Certified correlations of the spin-½ Heisenberg chain of corner-sharing pentagons

Each cell n ∈ ℤ has spins aₙ, bₙ, cₙ and dₙ of length ½ (ħ = 1), and

H = Σₙ [aₙ·bₙ + bₙ·dₙ + dₙ·aₙ₊₁ + 0.75 (aₙ·cₙ + cₙ·aₙ₊₁)].

Bound the mean of O = aₙ·dₙ, averaged over n, in every ground state, and then other correlations.

Bounds, including those on probabilities, are rounded outwards (lower ones down, upper ones up). Widths and probabilities come from the printed bounds.

The spectrum of O runs from −0.75 to 0.25. A matrix-product state of bond dimension χ = 48 has energy at most U = −1.5687 per cell. A ground state of H is a trial state for H + tΣₙO, so if that operator's energy is at least L(t), then t⟨O⟩ ≥ L(t) − U.

For t = 0.5, that operator is the sum of the translates of

K = 0.8 a₁·b₁ + 0.2 a₂·b₂ + b₁·d₁ + d₁·a₂ + 0.35 a₁·c₁ + 0.4 a₂·c₂ + 0.75 c₁·a₂ + 0.5 a₁·d₁.

The sectors of K begin at −1.6261 for total spin ½, −1.620 for 3/2, −0.666 for 5/2 and 1.25 for 7/2. So ⟨O⟩ ≥ (−1.627 + 1.5687)/0.5 ≥ −0.117.

Averaged over translations, any state's density matrix on the consecutive sites a₁, b₁, c₁, d₁, a₂, b₂, c₂, d₂, a₃, b₃, c₃ (written a₁…c₃) has equal marginals on its first and last seven spins. Minimizing the energy over all such matrices, at round values of t picked with hindsight from the optimization below, gives:

t | L(t) | ⟨O⟩
−1 | −1.756 | ≤ 0.188
−0.5 | −1.660 | ≤ 0.183
−0.2 | −1.6093 | ≤ 0.203
0.2 | −1.5619 | ≥ 0.034
0.5 | −1.549 | ≥ 0.039
1 | −1.584 | ≥ −0.016

With t optimized for each side, and shown rounded, the interval closes as follows. Each row rests on separate certificates, which are not printed. At infinite t, H drops out, which leaves a bound on O alone, such as an end of its spectrum. Widths are fractions of the operator's spectral range.

best cluster tried of each length, by L(0) | L(0) | best t (lower, upper) | ⟨O⟩ | width | time
a₁…a₂ | −1.75001 | 0.878, −∞ | −0.290 to 0.25 | 54% | 0.03 s
a₁…b₂ | −1.710 | 0.83, −4.3 | −0.284 to 0.242 | 53% | 0.04 s
a₁…c₂ | −1.630 | 0.594, −2.0 | −0.064 to 0.232 | 30% | 0.05 s
a₁…d₂ | −1.610 | 0.565, −1.2 | −0.027 to 0.208 | 24% | 0.08 s
a₁…a₃ | −1.593 | 0.44, −0.84 | 0.022 to 0.193 | 17% | 0.1 s
a₁…b₃ | −1.588 | 0.395, −0.71 | 0.034 to 0.189 | 16% | 0.4 s
a₁…c₃ | −1.583 | 0.34, −0.52 | 0.046 to 0.181 | 14% | 3 s

Without any U, a₁…c₃ allows −0.75 to 0.25; with U = −0.892 (χ = 1), −0.504 to 0.25; with U = −1.363 (χ = 2), −0.215 to 0.25; with U = −1.539 (χ = 4), −0.018 to 0.215.

The same method bounds other means. The last two columns, from the density matrix that gives L(0) and from the trial state, are uncertified.

operator | spectral range | proved on a₁…c₃ | width | at L(0) | trial state
aₙ·bₙ | 1 | −0.346 to −0.053 | 29% | −0.202 | −0.167
bₙ·dₙ | 1 | −0.718 to −0.508 | 21% | −0.622 | −0.640
dₙ·aₙ₊₁ | 1 | −0.345 to −0.053 | 29% | −0.210 | −0.221
aₙ·cₙ | 1 | −0.628 to −0.056 | 57% | −0.370 | −0.596
cₙ·aₙ₊₁ | 1 | −0.628 to −0.062 | 57% | −0.362 | −0.126
bₙ·cₙ | 1 | −0.198 to 0.157 | 36% | −0.003 | 0.116
cₙ·dₙ | 1 | −0.196 to 0.162 | 36% | −0.004 | −0.136
dₙ·bₙ₊₁ | 1 | −0.051 to 0.131 | 18% | 0.037 | 0.044
aₙ·dₙ | 1 | 0.046 to 0.181 | 14% | 0.120 | 0.112

These averages over n have consequences. The spins bₙ and dₙ are entangled for at least some n, as −0.508 < −0.25, the limit for separable states, and form a singlet with mean probability 75.8 to 96.8%. The signs of ⟨bₙ·cₙ⟩, ⟨cₙ·dₙ⟩ and ⟨dₙ·bₙ₊₁⟩ stay open.